Weighted clusters for the spin-1/2 ring-exchange model on a planar tiling (3³; 3⁹), J = (1, 1), K = 0.05

Spins 1/2 sit on an infinite planar tiling with the polygons (3³; 3⁹) around its vertices. Its 2D cell has two sites (A, B), and A(1,0) is A shifted by (1,0) cells. Each cell's six bonds form two symmetry classes:
class 1, J₁ = 1: A–A(1,0), A–A(0,1), A–A(1,−1) (making a connected net)
class 2, J₂ = 1: A–B, A–B(−1,0), A–B(0,−1) (making a connected net)
H = Σ J Sᵢ·Sⱼ + K Σ R counts each bond once, with K = 0.05 and ħ = 1. Each cell has a term R on the rings A–A(1,−1)–A(1,0)–B, A–A(1,−1)–B(1,−1)–A(1,0) and A–A(1,0)–A(1,−1)–B(0,−1). It is the cyclic permutation of the four spins plus its inverse. Bound the ground-state energy per site, e.

Bounds are rounded outwards (lower ones down, upper ones up). Gaps and percentages come from the printed numbers.

Let c₁, c₂ be the means of ⟨S·S⟩ over each class and r that of ⟨R⟩ over the rings. Then e = 1.5 c₁ + 1.5 c₂ + 0.075 r. One bond has S·S = −3/4, 1/4 at total spin 0, 1, with levels −0.75, 0.25. R lies between −2 and 2. Term by term, e ≥ −3 × 0.75 − (3/2) × 0.1 = −2.4000.

Any state bounds e from above. These repeat a unit along the given cell vectors, perhaps with commuting or disjoint gates on top, so that interval arithmetic can evaluate them on the infinite lattice.
optimized unit | repeated by | e ≤
six unentangled spins | (1,1) (1,−2) | −0.2666
one 16-site cluster | (3,−2) (1,2) | −0.4402
one 16-site cluster joined by three 4-site gates | (3,−2) (1,2) | −0.4528

For Anderson's cluster bound, spread one cell's total couplings, 3 for c₁, 3 for c₂ and 0.15 for r, over the matching terms in a cluster, to make an operator W. Averaged over its symmetry copies, ⟨W⟩ = 2e in the ground state, so e ≥ λ/2 for its lowest eigenvalue λ. The weights can be tuned, and other terms added with weights that cancel over equivalent places, since neither changes that average. These are six of 50 clusters tried with tuned weights, each the best trade-off of bound and simplicity in its size range, except V, picked as a weaker contrast:
I, A with five of its nine neighbours: A, B, A(1,0), A(0,1), A(1,−1), B(0,−1)
II, a tetrahedron with four of its 15 neighbours: A, B, A(1,0), A(0,1), A(1,1), A(1,−1), B(1,0), B(1,−1)
III, a class-1 triangle with eight of its 15 neighbours: A, A(1,0), A(1,−1), B, B(1,−1), A(0,1), A(2,−1), A(2,0), A(1,1), B(1,0), B(0,−1)
IV, A with its nine neighbours and three further sites: A, B, B(−1,0), B(0,−1), A(1,0), A(−1,0), A(0,1), A(0,−1), A(1,−1), A(−1,1), B(1,−1), B(−1,1), B(−1,−1)
V, A with its nine neighbours and three further sites: A, B, B(−1,0), B(0,−1), A(1,0), A(−1,0), A(0,1), A(0,−1), A(1,−1), A(−1,1), A(1,1), A(−2,1), A(1,−2)
VI, a class-2 bond with its eight neighbours and four further sites: A, B, A(−1,0), A(0,−1), B(−1,−1), A(−1,−1), A(1,0), A(0,1), A(1,−1), A(−1,1), B(−1,0), B(0,−1), B(1,−1), B(−1,1)

The table has certified lower bounds on e, with the number of free weights in brackets. The gap is from a row's best bound to the best trial state's energy, relative to 0.4716, that state's depth below the infinite-temperature energy 0.01875.
cluster | sites | bonds by class | equal weights | tuned weights | added pair terms | added four-site terms | gap | seconds
I | 6 | 5+5 | −0.7793 | −0.6378 (9) | −0.6373 (10) | −0.6176 (23) | 35% | <0.1
II | 8 | 7+7 | −0.7281 | −0.5822 (7) | −0.5806 (10) | −0.5678 (36) | 24% | 0.2
III | 11 | 12+11 | −0.6328 | −0.5373 (14) | −0.5349 (25) | not run | 17% | 0.5
IV | 13 | 12+15 | −0.5995 | −0.5316 (5) | −0.5292 (8) | −0.5188 (51) | 14% | 11
V | 13 | 18+9 | −0.7098 | −0.5419 (5) | −0.5405 (8) | −0.5293 (43) | 16% | 13
VI | 14 | 14+16 | −0.6069 | −0.5312 (19) | −0.5268 (42) | not run | 16% | 9
On IV, tuned weights close 46% of the gap from −0.5995, added pair terms 1.6% and added four-site terms 7.1%.

Number the sites of IV from 1 to 13. Each row's terms share its weight evenly.
for | terms | equal weight | mean in a ground state of that W | tuned weight
c₁ | 1–5, 1–6, 1–7, 1–8, 1–9, 1–10 | 1.5 | −0.079 | 2.351
c₁ | 5–7, 6–10, 8–9 | 0.75 | −0.319 | 0.283
c₁ | 5–9, 6–8, 7–10 | 0.75 | −0.040 | 0.366
c₂ | 1–2, 1–3, 1–4 | 0.6 | −0.243 | 1.617
c₂ | 2–5, 2–7, 3–6, 3–10, 4–8, 4–9 | 1.2 | −0.168 | 1.175
c₂ | 5–11, 6–13, 7–12, 8–13, 9–11, 10–12 | 1.2 | −0.321 | 0.208
r | 1–5–9–4, 1–9–5–2, 6–8–1–3, 6–8–4–1, 10–1–2–7, 10–7–1–3 | 0.1 | −0.607 | 0.113
r | 1–9–11–5, 6–1–8–13, 10–1–7–12 | 0.05 | −0.372 | 0.037
Equal weights let c₁ be −0.319 on 5–7 but −0.040 on the equivalent 5–9. Tuning gives these two terms the weights 0.094 and 0.12, and both means become −0.087 in a mixture of the tuned W's lowest states. For total Sᶻ = 1/2, 3/2, 5/2, 7/2, 9/2, W's lowest levels are −1.0633, −1.0589, −1.0316, −0.9897, −0.8880, and no other sector goes below the least of them. With these rounded weights, interval Cholesky factorization proves W ≥ −1.0634, so e ≥ −0.5317. The table's −0.5316 comes from a separate certificate, with the weights tuned to seven decimals.

That optimum still tells apart operators that the lattice makes equivalent. Added terms equalize the set below, the best of up to four tried, using one of the three further free weights.
added terms | mean beforehand | weight
S·S on 2–3, 2–4, 3–4 | 0.057 | 0.09
S·S on 2–11, 2–12, 3–12, 3–13, 4–11, 4–13 | −0.070 | −0.09
The eight earlier weights are now 2.359, 0.288, 0.353, 1.663, 1.124, 0.213, 0.105, 0.045. With this rounding, W ≥ −1.0585, so e ≥ −0.5293, a gain of 0.0024. The table's −0.5292 comes from a separate certificate, with all eight free weights tuned to seven decimals.

The best lower bound is the table's entry for IV with added four-site terms, whose certificate isn't printed. So −0.5188 ≤ e ≤ −0.4528, which is 0.1862 to 0.2522 below the unentangled state's −0.2666. Diagonalizing 20 sites with periods (4,−2) (1,2) gives an uncertified −0.4838.
uncertified mean | optimum of cluster IV | best trial state | difference × coefficient in e
c₁ | −0.0828 | −0.0373 | 0.0683
c₂ | −0.2406 | −0.2445 | −0.0059
r | −0.4505 | −0.4026 | 0.0036
The last column adds up to 0.0660, which is cluster IV's gap.

Retuning cluster IV, without added terms, at other values of K gives these bounds, beside its uncertified means:
K | e ≥ | c₁ | c₂ | r
−0.55 | −0.9389 | −0.09 | −0.13 | 0.75
−0.35 | −0.7321 | −0.11 | −0.17 | 0.61
−0.15 | −0.5827 | −0.13 | −0.20 | 0.41
0.25 | −0.7942 | −0.04 | −0.24 | −0.99
0.45 | −1.0968 | −0.04 | −0.23 | −1.02
0.85 | −1.7160 | −0.05 | −0.21 | −1.04
Used as a trial state at another K, the original ground state has energy e + (1.5 r)(K − 0.05), which can't be below that row's bound. Since e ≤ −0.4528, K = 0.85 gives r ≥ (−1.7160 + 0.4528)/1.2 ≥ −1.053 and K = −0.15 gives r ≤ (−0.5827 + 0.4528)/(−0.3) ≤ 0.433.